An organic radical with 18 nuclei, in a field

An electron spin 1/2 has H = 50 Sᶻ + Σ A S·I (model values, MHz) with 4 × ¹H (I = 1/2, A = 12), 4 × ¹H (I = 1/2, A = 4), 4 × ¹H (I = 1/2, A = 3), 1 × ¹⁴N (I = 1, A = 1), 4 × ¹H (I = 1/2, A = −5) and 1 × ¹H (I = 1/2, A = −8). Bound the lowest energy E at M = Sᶻ + Σ Iᶻ = −4, 0 and 7.

Bounds are rounded outwards (lower ones down, upper ones up), and the pieces' minima and the coefficients in Hψ/ψ are rounded down. Gains and percentages come from the printed bounds.

A star of bonds has no sign problem, so by Perron–Frobenius each group's total spin K is maximal in the lowest state, K = (2, 2, 2, 1, 2, 1/2). Give each a piece A S·K + βSᶻ − μm, with m = Sᶻ + Kᶻ. These sum to H − μM if Σβ = 50 + 5μ, and then E ≥ μM + the sum of their minima. Their lower Breit–Rabi levels are −A/4 − μm − ½√(A²(K+½)² + 2Aβm + β²), or AK/2 ± β/2 − μm in the stretched states m = ±(K+½). With μ = 0, β = (30, 10, 8, 2, 0, 0) gives E ≥ −29.833 − 9.945 − 7.683 − 1.687 − 5.000 − 2.000 = −56.148 at every M.

Barta's bound is E ≥ min Hψ/ψ for any ψ > 0, with the off-diagonal elements made negative. View a group as 2K qubits with n up, and take ψ = Π zⁿ. To the diagonal energy, flip-flops add −Σ|A|z(2K − n)/2 with the electron up, and −Σ|A|n/(2z) with it down.

M = −4. The basis state Sᶻ = −1/2, Kᶻ = (2, 0, −2, −1, −2, −1/2) gives E ≤ −(50 + 12×2 − 3×2 − 1×1 + 5×2 + 8×1/2)/2 = −40.5. With μ = −2.2 the minima are:
  A = 12, β = 18.6, at m = 3/2: −3 + 3.3 − ½√(30² + 669.6 + 18.6²) ≥ −21.584
  A = 4, β = 18.2, at m = −3/2: −1 − 3.3 − ½√(10² − 218.4 + 18.2²) ≥ −11.595
  A = 3, β = 13.6, at m = −3/2: −0.75 − 3.3 − ½√(7.5² − 122.4 + 13.6²) ≥ −9.500
  A = 1, β = −0.9, at m = −3/2 (stretched): 0.5 + 0.45 − 3.3 ≥ −2.350
  A = −5, β = −6.9, at m = −3/2: 1.25 − 3.3 − ½√(12.5² − 103.5 + 6.9²) ≥ −7.059
  A = −8, β = −3.6, at m = −1 (stretched): −2 + 1.8 − 2.2 ≥ −2.400
So E ≥ −21.584 − 11.595 − 9.500 − 2.350 − 7.059 − 2.400 + 8.8 = −45.688. With z = (1.8, 1.1, 0.64, 0.15, 1, 1), Hψ/ψ is at least:
  electron up, Σn = 5: −57.49 + 16.8n₁ + 4.2n₂ + 2.46n₃ + 0.575n₄, least at (0, 0, 0, 0, 4, 1): −57.49
  electron down, Σn = 6: −12.5 − 9.334n₁ − 3.819n₂ − 3.844n₃ − 3.834n₄, least at (4, 0, 2, 0, 0, 0): −57.524
So E ≥ −57.524 by Barta. Diagonalizing 434 states certifies [−43.381, −43.380], with ⟨Kᶻ⟩ ≈ (1.77, −0.25, −1.63, −0.99, −1.96, −0.48).

M = 0. The basis state Sᶻ = −1/2, Kᶻ = (2, 2, 0, −1, −2, −1/2) gives E ≤ −(50 + 12×2 + 4×2 − 1×1 + 5×2 + 8×1/2)/2 = −47.5. With μ = −1.3 the minima are:
  A = 12, β = 25.45, at m = 3/2: −3 + 1.95 − ½√(30² + 916.2 + 25.45²) ≥ −25.869
  A = 4, β = 11.9, at m = 3/2: −1 + 1.95 − ½√(10² + 142.8 + 11.9²) ≥ −8.854
  A = 3, β = 12.83, at m = −1/2: −0.75 − 0.65 − ½√(7.5² − 38.49 + 12.83²) ≥ −8.153
  A = 1, β = 0.32, at m = −1/2: −0.25 − 0.65 − ½√(1.5² − 0.32 + 0.32²) ≥ −1.613
  A = −5, β = −4.72, at m = −5/2 (stretched): −5 + 2.36 − 3.25 ≥ −5.890
  A = −8, β = −2.28, at m = −1 (stretched): −2 + 1.14 − 1.3 ≥ −2.160
So E ≥ −25.869 − 8.854 − 8.153 − 1.613 − 5.890 − 2.160 = −52.539. With z = (1.9, 1.9, 1.9, 1, 1, 1), Hψ/ψ is at least:
  electron up, Σn = 9: −74.7 + 17.4n₁ + 5.8n₂ + 4.35n₃ + n₄, least at (0, 0, 2, 2, 4, 1): −64
  electron down, Σn = 10: −12.5 − 9.158n₁ − 3.053n₂ − 2.29n₃ − n₄, least at (4, 4, 2, 0, 0, 0): −65.924
So E ≥ −65.924 by Barta. Diagonalizing 956 states certifies [−49.777, −49.776], with ⟨Kᶻ⟩ ≈ (1.91, 1.68, 0.33, −0.99, −1.97, −0.49).

M = 7. The basis state Sᶻ = −1/2, Kᶻ = (2, 2, 2, 1, 1, −1/2) gives E ≤ −(50 + 12×2 + 4×2 + 3×2 + 1×1 − 5×1 + 8×1/2)/2 = −44. With μ = 2.2 the minima are:
  A = 12, β = 19.3, at m = 3/2: −3 − 3.3 − ½√(30² + 694.8 + 19.3²) ≥ −28.478
  A = 4, β = 6.5, at m = 3/2: −1 − 3.3 − ½√(10² + 78 + 6.5²) ≥ −11.721
  A = 3, β = 4.9, at m = 3/2: −0.75 − 3.3 − ½√(7.5² + 44.1 + 4.9²) ≥ −9.626
  A = 1, β = 1.7, at m = 1/2: −0.25 − 1.1 − ½√(1.5² + 1.7 + 1.7²) ≥ −2.658
  A = −5, β = 21.5, at m = 1/2: 1.25 − 1.1 − ½√(12.5² − 107.5 + 21.5²) ≥ −11.153
  A = −8, β = 7.1, at m = −1 (stretched): −2 − 3.55 + 2.2 ≥ −3.350
So E ≥ −28.478 − 11.721 − 9.626 − 2.658 − 11.153 − 3.350 + 15.4 = −51.586. With z = (3.95, 13.8, 18.8, 58.4, 12.9, 2.36), Hψ/ψ is at least:
  electron up, Σn = 16: −502.34 + 29.7n₁ + 29.6n₂ + 29.7n₃ + 29.7n₄ + 29.75n₅ + 5.44n₆, least at (4, 4, 4, 2, 1, 1): −51.75
  electron down, Σn = 17: −12.5 − 7.519n₁ − 2.145n₂ − 1.58n₃ − 0.509n₄ + 2.306n₅ + 2.305n₆, least at (4, 4, 4, 2, 2, 1): −51.577
So E ≥ −51.75 by Barta. Diagonalizing 69 states certifies [−46.634, −46.633], with ⟨Kᶻ⟩ ≈ (1.96, 1.99, 1.99, 1.00, 0.96, −0.43).

Each bound's distance from the upper end of E's enclosure, relative to that end's gain below the basis state. The last two bounds optimize a log ψ that is quadratic in the n's:
M | gain | pieces | Barta | quadratic, lower | quadratic, upper
−4 | 2.88 | 80% | 491% | −44.19 (28%) | −43.344 (1.3%)
0 | 2.276 | 121% | 709% | −50.51 (32%) | −49.757 (0.83%)
7 | 2.633 | 188% | 194% | −47.06 (16%) | −46.622 (0.42%)